The ground-state spin of Fe₁₁ as an 11-site fragment of the kagome lattice

Sites 1, 2, 7, 9, 10, 11 are Fe²⁺ (s = 2); sites 3, 4, 5, 6, 8 are Fe³⁺ (s = 5/2). H = Σ J Sᵢ·Sⱼ over 14 bonds (model values, cm⁻¹):
J = 20 on 8–11
J = 10 on 3–5, 3–6, 4–5, 4–8, 5–6, 5–8, 10–11
J = 6 on 1–3, 2–3, 6–7, 6–9
J = 4 on 1–2, 7–9
Without diagonalizing, which total spin from 1/2 to 49/2 has the least energy E(S)? M is the total Sᶻ.

Bounds, including those in the coupled state's steps, are rounded outwards (lower ones down, upper ones up). Differences and the percentage come from the printed bounds.

Lieb–Mattis fails on the loop 1–2–3–1, with its 3 antiferromagnetic bonds. A best collinear state turns 3, 6, 8, 10 down and frustrates 1–2, 3–6, 4–5, 7–9, for an energy −667 + 2×157 = −353 and |M| = 11/2. Others tie with it at |M| = 1/2 and 5/2.

S(A) sums the spins on the sites A, and a ⊗ b → c gives the sizes of two spins and of their sum. In a coupled state Sᵢ acts as gᵢS(A) (projection theorem), with g = 1 at first. Joining A to B adds the energy K times the product S(A)·S(B), where K = Σ J gᵢgⱼ over the bonds between them:
  Align S(1,6) to 9/2: g = 4/9 for s = 2 and 5/9 for s = 5/2.
  Align S(2,5) to 9/2: g = 4/9 for s = 2 and 5/9 for s = 5/2.
  Align S(8,10) to 9/2: g = 4/9 for s = 2 and 5/9 for s = 5/2.
  S(8,10) with S₁₁, 9/2 ⊗ 2 → 5/2: product (8.75 − 24.75 − 6)/2 = −11, K = 20×(5/9) + 10×(4/9) = 140/9, energy −1540/9; g scales by (24.75 − 11)/8.75 = 11/7 and −4/7.
  S₄ with S(8,10,11), 5/2 ⊗ 5/2 → 2: product (6 − 8.75 − 8.75)/2 = −5.75, K = 10×(55/63) = 550/63, energy −6325/126; g scales by 1/2 and 1/2.
  S(2,5) with S(4,8,10,11), 9/2 ⊗ 2 → 5/2: product (8.75 − 24.75 − 6)/2 = −11, K = 10×(1/2)×(5/9) + 10×(55/126)×(5/9) = 2950/567, energy < −57.23; g scales by (24.75 − 11)/8.75 = 11/7 and −4/7.
  S(2,4,5,8,10,11) with S₃, 5/2 ⊗ 5/2 → 2: product (6 − 8.75 − 8.75)/2 = −5.75, K = 6×(44/63) + 10×(55/63) = 814/63, energy −9361/126; g scales by 1/2 and 1/2.
  S₇ with S₉, 2 ⊗ 2 → 3: product (12 − 6 − 6)/2 = 0, K = 4, energy 0; g scales by 1/2 and 1/2.
  S(2,3,4,5,8,10,11) with S(7,9), 2 ⊗ 3 → 5: product (30 − 6 − 12)/2 = 6, K = 0, energy 0; g scales by (6 + 6)/30 = 2/5 and 3/5.
  S(1,6) with S(2,3,4,5,7…11), 9/2 ⊗ 5 → 1/2: product (0.75 − 24.75 − 30)/2 = −27, K = 4×(44/315)×(4/9) + 6×(1/5)×(4/9) + 10×(1/5)×(5/9) + 10×(11/63)×(5/9) + 2×6×(3/10)×(5/9) > 4.8627, energy < −131.29.
So min E ≤ −1540/9 − 6325/126 − 57.23 − 9361/126 − 131.29 < −484.12, with S = 1/2. A matrix-product state certifies E(1/2) ≤ −500.3. Any sector with a lower bound above that is out.

Split H − 20M into solvable pieces, whose minima add up to a lower bound. M′ is a piece's own M:
  20 S₈·S₁₁ is least at 5/2 ⊗ 2 → 1/2: 20×(−7) = −140
  10 S₁₀·S₁₁ − 20M′ is least at 2 ⊗ 2 → 1: 10×(−5) − 20×1 = −70
  2 S₃·S(1,2) − 7M′ is least at 5/2 ⊗ 4 → 5/2: 2×(−10) − 7×(5/2) = −37.5; likewise S₆·S(7,9)
  2 S(1,2,3)² − 13M′ is least at spin 5/2: 2×8.75 − 13×(5/2) = −15; likewise S(6,7,9)²
  5 S(3,5,6)² is least at spin 1/2: 5×0.75 = 3.75
  5 S(4,5,8)² − 20M′ is least at spin 3/2: 5×3.75 − 20×(3/2) = −11.25
Bonds in several pieces get their full J: 4 + 2 = 6 on 1–3 (and bonds equivalent by symmetry). The pieces' fields total 13 + 7 = 20 on 1, 2, 3, 6, 7, 9; 20 on 4, 5, 8, 10, 11. Subtract the squares' s(s+1) terms, 345.5. The sum is −140 − 70 − 2×37.5 − 2×15 + 3.75 − 11.25 − 345.5 = −668, so at M = S, E(S) ≥ −668 + 20S. That reaches −500.3 at S ≈ 8.39, and excludes S ≥ 17/2.

A moment bound minimizes ⟨H⟩ requiring only ⟨O†O⟩ ≥ 0 for spin polynomials O of a given degree (at degree 3, scalars and vectors on connected sites), and that S² acts as S(S+1) in the moments used. Optimality adds two facts about a sector's lowest state: ⟨[H, Sᵢ·Sⱼ×Sₖ]⟩ = 0, and ⟨[O, [H, O]]⟩ ≥ 0 for O = Σ c Sᵢ·Sⱼ. Certified bounds on E(S) (costs are for S = 1/2), with a dash where one wasn't run:
S | multiplets | degree 1 (25 moments, <0.1 s) ≥ | degree 2 (478, 0.4 s) ≥ | + optimality (478, 0.6 s) ≥ | + degree 3 (1220, 2 s) ≥ | trial ≤
1/2 | 320,805 | −593.90 | −508.44 | −507.23 | −502.41 | −500.30
3/2 | 609,740 | −594.02 | −507.67 | −506.49 | −501.63 | −499.05
5/2 | 839,960 | −592.63 | −505.75 | −504.54 | −499.62 | –
7/2 | 993,620 | −589.81 | −502.61 | −501.31 | −496.33 | –
9/2 | 1,064,001 | −585.14 | −498.05 | – | – | –
11/2 | 1,055,460 | −578.16 | −490.71 | – | – | –
13/2 | 981,420 | −568.50 | −479.99 | – | – | –
15/2 | 861,030 | −555.88 | −466.65 | – | – | –
The spins not listed are already excluded.

Degree 1 removes none; degree 2 removes S = 9/2 to 15/2; optimality removes none; degree 3 removes S = 5/2 and 7/2. E(1/2) is enclosed to 2.11 cm⁻¹ (0.42% of 500.3). The bounds don't decide between S = 1/2 and 3/2. The trial energy for S = 3/2 is 1.25 cm⁻¹ above that for 1/2, and E(3/2) is enclosed to 2.58.

Uncertified, symmetrized ⟨Sᵢ·Sⱼ⟩ at S = 1/2 in the last relaxation (trial state in brackets), for one bond of each symmetry class: 0.73 (0.00) on 1–2, −4.80 (−4.53) on 1–3, −3.45 (−3.40) on 3–5, −3.82 (−3.89) on 3–6, −4.66 (−4.87) on 4–5, −3.91 (−3.84) on 4–8, −2.91 (−2.66) on 5–8, −6.18 (−6.20) on 8–11, −4.75 (−4.71) on 10–11.